27 free fermions in a decomino

· · · · A B
C D E F G ·
H I · J · ·

A to J are unit squares. Spinless fermions fill the lowest 27 levels λₙ of the continuum −∇² in their union, which has hard walls. Bound each level and the total energy. Is Weyl's two-term formula a bound?

Bounds are rounded outwards (lower ones down, upper ones up). Gaps and percentages come from the printed numbers.

With area 10, the Li–Yau bound on the sum is 2π×27²/10 ≥ 458.0. Cutting the region into rectangles, and freeing each side that isn't entirely wall, lowers every level. A rectangle's levels are π² times the sum of (half-waves/length)² along x and y:

piece | size | hard on | levels/π²
AB | 2×1 | left, right, top | (1/2)² + (1/2)² = 1/2; 1 + (1/2)² = 5/4; (1/2)² + (3/2)² = 5/2; (3/2)² + (1/2)² = 5/2; 1 + (3/2)² = 13/4; too high: 2² + (1/2)² = 17/4
CDHI | 2×2 | left, bottom, top | (1/4)² + (1/2)² = 5/16; (3/4)² + (1/2)² = 13/16; (1/4)² + 1 = 17/16; (3/4)² + 1 = 25/16; (5/4)² + (1/2)² = 29/16; (1/4)² + (3/2)² = 37/16; (5/4)² + 1 = 41/16; (3/4)² + (3/2)² = 45/16; (7/4)² + (1/2)² = 53/16; (5/4)² + (3/2)² = 61/16; too high: (1/4)² + 2² = 65/16
E | 1×1 | bottom, top | 0 + 1 = 1; 1 + 1 = 2; 0 + 2² = 4; too high: 1 + 2² = 5
F | 1×1 | top | 0 + (1/2)² = 1/4; 1 + (1/2)² = 5/4; 0 + (3/2)² = 9/4; 1 + (3/2)² = 13/4; too high: 2² + (1/2)² = 17/4
G | 1×1 | right, bottom | (1/2)² + (1/2)² = 1/2; (1/2)² + (3/2)² = 5/2; (3/2)² + (1/2)² = 5/2; too high: (3/2)² + (3/2)² = 9/2
J | 1×1 | left, right, bottom | 1 + (1/2)² = 5/4; 1 + (3/2)² = 13/4; too high: 2² + (1/2)² = 17/4

Hard partitions raise every level:

piece | size | levels/π²
AB | 2×1 | (1/2)² + 1 = 5/4; 1 + 1 = 2; (3/2)² + 1 = 13/4; (1/2)² + 2² = 17/4; 1 + 2² = 5; 2² + 1 = 5; too high: (3/2)² + 2² = 25/4
CDHI | 2×2 | (1/2)² + (1/2)² = 1/2; (1/2)² + 1 = 5/4; 1 + (1/2)² = 5/4; 1 + 1 = 2; (1/2)² + (3/2)² = 5/2; (3/2)² + (1/2)² = 5/2; 1 + (3/2)² = 13/4; (3/2)² + 1 = 13/4; (1/2)² + 2² = 17/4; 2² + (1/2)² = 17/4; (3/2)² + (3/2)² = 9/2; 1 + 2² = 5; 2² + 1 = 5; too high: (3/2)² + 2² = 25/4
EFG | 3×1 | (1/3)² + 1 = 10/9; (2/3)² + 1 = 13/9; 1 + 1 = 2; (4/3)² + 1 = 25/9; (5/3)² + 1 = 34/9; (1/3)² + 2² = 37/9; (2/3)² + 2² = 40/9; 1 + 2² = 5; 2² + 1 = 5; too high: (4/3)² + 2² = 52/9
J | 1×1 | 1 + 1 = 2; 1 + 2² = 5; 2² + 1 = 5; too high: 2² + 2² = 8

Crouzeix–Raviart levels μₙ on triangles of diameter at most h give 1/λₙ ≤ 1/μₙ + (0.1893h)² (Liu). This proves λ₃₂ ≥ 50.6, which lets the Lehmann–Goerisch method turn 31 piecewise polynomial Ritz functions into lower bounds. Level by level, there are four lower bounds and two upper ones:

n | ≥ cut | ≥ enclosing 6×3 box | ≥ Liu | ≥ Lehmann | ≤ Ritz | ≤ partitioned
1 | 2.46 | 1.37 | 4.68 | 4.6986 | 4.6987 | 4.94
2 | 3.08 | 2.19 | 7.48 | 7.5907 | 7.5908 | 10.97
3 | 4.93 | 3.56 | 9.31 | 9.4133 | 9.4134 | 12.34
4 | 4.93 | 4.66 | 10.27 | 10.3605 | 10.3606 | 12.34
5 | 8.01 | 5.48 | 12.25 | 12.3140 | 12.3141 | 12.34
6 | 9.86 | 5.48 | 12.82 | 12.9216 | 12.9217 | 14.26
7 | 10.48 | 6.85 | 14.11 | 14.2097 | 14.2098 | 19.74
8 | 12.33 | 7.95 | 16.91 | 17.0228 | 17.0229 | 19.74
9 | 12.33 | 8.77 | 17.80 | 17.9392 | 17.9393 | 19.74
10 | 12.33 | 10.14 | 19.60 | 19.7392 | 19.7393 | 19.74
11 | 15.42 | 10.96 | 21.66 | 21.8794 | 21.8795 | 24.68
12 | 17.88 | 10.96 | 24.16 | 24.4492 | 24.4493 | 24.68
13 | 19.73 | 11.24 | 24.57 | 24.8572 | 24.8574 | 27.42
14 | 22.20 | 12.33 | 27.79 | 28.1199 | 28.1202 | 32.08
15 | 22.82 | 14.25 | 28.38 | 28.8153 | 28.8156 | 32.08
16 | 24.67 | 14.25 | 29.80 | 30.1857 | 30.1861 | 32.08
17 | 24.67 | 14.53 | 31.19 | 31.5949 | 31.5956 | 37.29
18 | 24.67 | 16.72 | 31.35 | 31.8326 | 31.8331 | 40.58
19 | 24.67 | 17.82 | 34.00 | 34.4895 | 34.4904 | 41.95
20 | 25.29 | 17.82 | 36.51 | 37.3591 | 37.3603 | 41.95
21 | 27.75 | 18.64 | 38.85 | 39.6873 | 39.6896 | 41.95
22 | 32.07 | 18.64 | 39.79 | 40.5095 | 40.5125 | 43.87
23 | 32.07 | 19.73 | 40.95 | 41.8202 | 41.8231 | 44.42
24 | 32.07 | 20.01 | 41.46 | 42.2560 | 42.2607 | 49.35
25 | 32.69 | 21.93 | 43.60 | 44.4253 | 44.4326 | 49.35
26 | 37.62 | 21.93 | 44.23 | 45.0790 | 45.0882 | 49.35
27 | 39.47 | 23.30 | 45.49 | 46.3594 | 46.3721 | 49.35

Below, bracketing sums the cut and partitioned columns, and the finer Liu row and the last row sum theirs. The other rows are separate runs. Rows with a polynomial degree use Lehmann–Goerisch and Ritz, on meshes that are plain or graded towards the re-entrant corners. Liu's totals are compared with the last upper bound.

method | size | total ≥ | total ≤ | gap/upper | time
bracketing | 6 and 4 pieces | 536 | 809 | 34% | –
Liu, h = 0.35 | 440 edges | 586.4 | – | 19% | 70 ms
Liu, h = 0.088 | 7520 edges | 709.0 | – | 1.5% | 1.2 s
degree 2 | 121 functions | no bound, as Ritz value 31 is 57.32 | 776.6 | – | 10 ms
degree 3 | 301 functions | 636 | 727 | 13% | 40 ms
degree 3, graded | 811 functions | 667 | 724 | 7.9% | 90 ms
degree 5, graded | 3801 functions | 719.929 | 719.977 | 0.0067% | 0.4 s

With perimeter 20, Weyl's (10λ − 20√λ)/(4π) = n − 1/2 gives 5.18, 7.28, 9.21, 11.0, 12.8, 14.5, 16.2, 17.9, 19.5, 21.1, 22.7, 24.3, 25.9, 27.4, 29.0, 30.5, 32.1, 33.6, 35.1, 36.6, 38.1, 39.6, 41.1, 42.6, 44.1, 45.5, 47.0. It is over 0.6% too high for n = 1, 4, 5, 6, 7, 8, 9, 10, 11, 13, 15, 16, 17, 18, 19, 24, 26 and 27 and over 0.6% too low for n = 2, 3, 12, 14, 20, 21, 22, 23 and 25, so it bounds the levels from neither side. Its total is 730.